An off-centre donor in a flat parabolic dot

The confinement has ω_x = 4 and ω_y = 4. In effective atomic units and without spin, H = ½p² + 8(x − 1)² + 8y² − 1/r. Enclose E, the lowest level with odd parity under y → −y, in the 2D continuum.

Bounds, including intermediate ones, are rounded outwards (lower ones down, upper ones up). Gaps and percentages come from the printed numbers.

Expanded, H = H₀ − 1/r with H₀ = ½p² + 8r² − 16x + 8. Its normal modes have Ω = 4 along x; Ω = 4 along y, with one quantum of 4 for the odd parity. So its spectrum in the sector starts at E₀ = 8.

Dropping the harmonic terms leaves the Coulomb level n = 3/2, so E ≥ −2/9. Giving 0.11p² to the attraction puts its level n = 3/2 at −(2/9)/0.22. Then H₀ − 0.11p² starts at 8·√0.78 ≥ 7.0654. Together, E ≥ 6.0552. From above, the trial function r e^(−λr) with n, abs(m) = 3/2, 1 has ⟨H⟩ = 0.5λ² − (2/3)λ + 8 + 40/λ², and λ = 3.2 gives E ≤ 14.8930.

To prove E ≥ ε, show that H − ε has no negative eigenvalue. For a share t of the kinetic energy, write H − ε = [t(p² + λ²)/2 − 1/r] + W. The bracket is diagonal in the Sturmians, which are Coulomb functions with the common exponent λ and ⟨1/r⟩ = 1. Its entries are tλn − 1, with n = radial nodes + |m| + ½, so only the first few are negative. If W ≥ 0, then W ≥ WP(PWP)⁻¹PW for any projector P (Aronszajn), and with P on a few Sturmians that leaves a finite matrix. For one function φ, with w = ⟨s, Wφ⟩ on each Sturmian s, the determinant changes sign, so that one negative eigenvalue is lifted, if ⟨φ, Wφ⟩ + Σw²/(tλn − 1) < 0. Sturmians left out of a table have w = 0.

Take t = 0.113, λ = 4 and ε = 6.63. Then H₀ − 0.0565p² starts at 8·√0.887 ≥ 7.5344. That is at least ε + tλ²/2 = 7.534, so W ≥ 0. For the single Sturmian φ with n, abs(m) = 3/2, 1,
  Wφ = [5.322/r − 6.63 + 8r² − 16x]φ.
The table has each operator's element between s and φ at λ = 1. By scaling, w is their sum with the weights −6.63/4 = −1.6575, 8/4³ = 0.125 and −16/4² = −1, plus 5.322 for s = φ.
s (n, abs(m)) | overlap | r² | x | w | tλn − 1 | w²/(tλn − 1)
3/2, 1 | 3/2 | 15/2 | 0 | 3.773 | −0.322 | −44.21
5/2, 1 | −√3/2 | −15√3/2 | 0 | −0.1884 | 0.13 | 0.2730
5/2, 2 | 0 | 0 | 5√3/4 | −2.165 | 0.13 | 36.06
7/2, 1 | 0 | 15√6/4 | 0 | 1.148 | 0.582 | 2.264
7/2, 2 | 0 | 0 | −√15/4 | 0.9682 | 0.582 | 1.611
9/2, 1 | 0 | −3√10/4 | 0 | −0.2965 | 1.034 | 0.08502
The last column and ⟨φ, Wφ⟩ = 3.773 add up to −0.14 < 0. That lifts the bracket's only negative entry, so E ≥ 6.63.

Now P takes all Sturmians with n ≤ N. The upper bound is Rayleigh–Ritz's in the same shells, with its own λ, and both are checked in interval arithmetic.
N | functions | λ | t | lower | upper | gap/binding | seconds, given λ
3/2 | 1 | 4 | 0.113 | 6.63 | 15.0 | 8.8 | 0.02
5/2 | 3 | 4.5 | 0.079 | 6.87 | 10.6 | 3.9 | 0.02
7/2 | 6 | 5 | 0.062 | 6.97 | 8.6 | 1.7 | 0.02
11/2 | 15 | 5 | 0.0582 | 7.035 | 7.32 | 0.30 | 0.03
15/2 | 28 | 6 | 0.0433 | 7.0454 | 7.080 | 0.036 | 0.02
21/2 | 55 | 6 | 0.04323 | 7.04692 | 7.04798 | 0.0011 | 0.05
29/2 | 105 | 8 | 0.02645 | 7.047009 | 7.0470615 | 5.5e-5 | 0.1
41/2 | 210 | 10 | 0.017 | 7.04705426 | 7.04705444 | 1.9e-7 | 0.08
The binding energy obeys 0.95294556 ≤ E₀ − E ≤ 0.95294574, and relative gaps use its lower end. The earlier lower bounds fall short of the best upper one by 763% (free atom), 104% (shared kinetic energy) and 44% (one-function projection).

Keeping only the lowest angular momenta, at N = 29/2 and the same λ, with t searched afresh:
max abs(m) | its weight in ψ at N = 41/2 (uncertified) | lower | upper
1 | 0.2398 | 6.16 | 14.2
2 | 0.3809 | 6.66 | 10.1
3 | 0.2459 | 6.94 | 8.2
4 | 0.0978 | 7.027 | 7.43
5 | 0.0280 | 7.043 | 7.16

The best Ritz function's moments (uncertified), with the first trial's in brackets, are ⟨1/r⟩ ≈ 0.980 (2.13), ⟨x²⟩ ≈ 1.03 (0.122), ⟨y²⟩ ≈ 0.365 (0.366) and ⟨x⟩ ≈ 0.948 (0).

Other levels, bounded the same way:
sector | level | lower | upper | level − E ≥ | ≤
even in y | 1 | 2.77438 | 2.77444 | −4.27268 | −4.27261

The sector's lowest level of H + gx is concave in g, and its slope is the mean ⟨x⟩. So the chords between lower bounds at ±g and E ≤ 7.04705444 enclose that mean.
g | lower at g | lower at −g | mean ≥ | ≤
5 | 10.95002433 | 1.47665518 | 0.78 | 1.12
0.5 | 7.51258218 | 6.56478060 | 0.931 | 0.965
0.05 | 7.09436100 | 6.99958007 | 0.9461 | 0.9495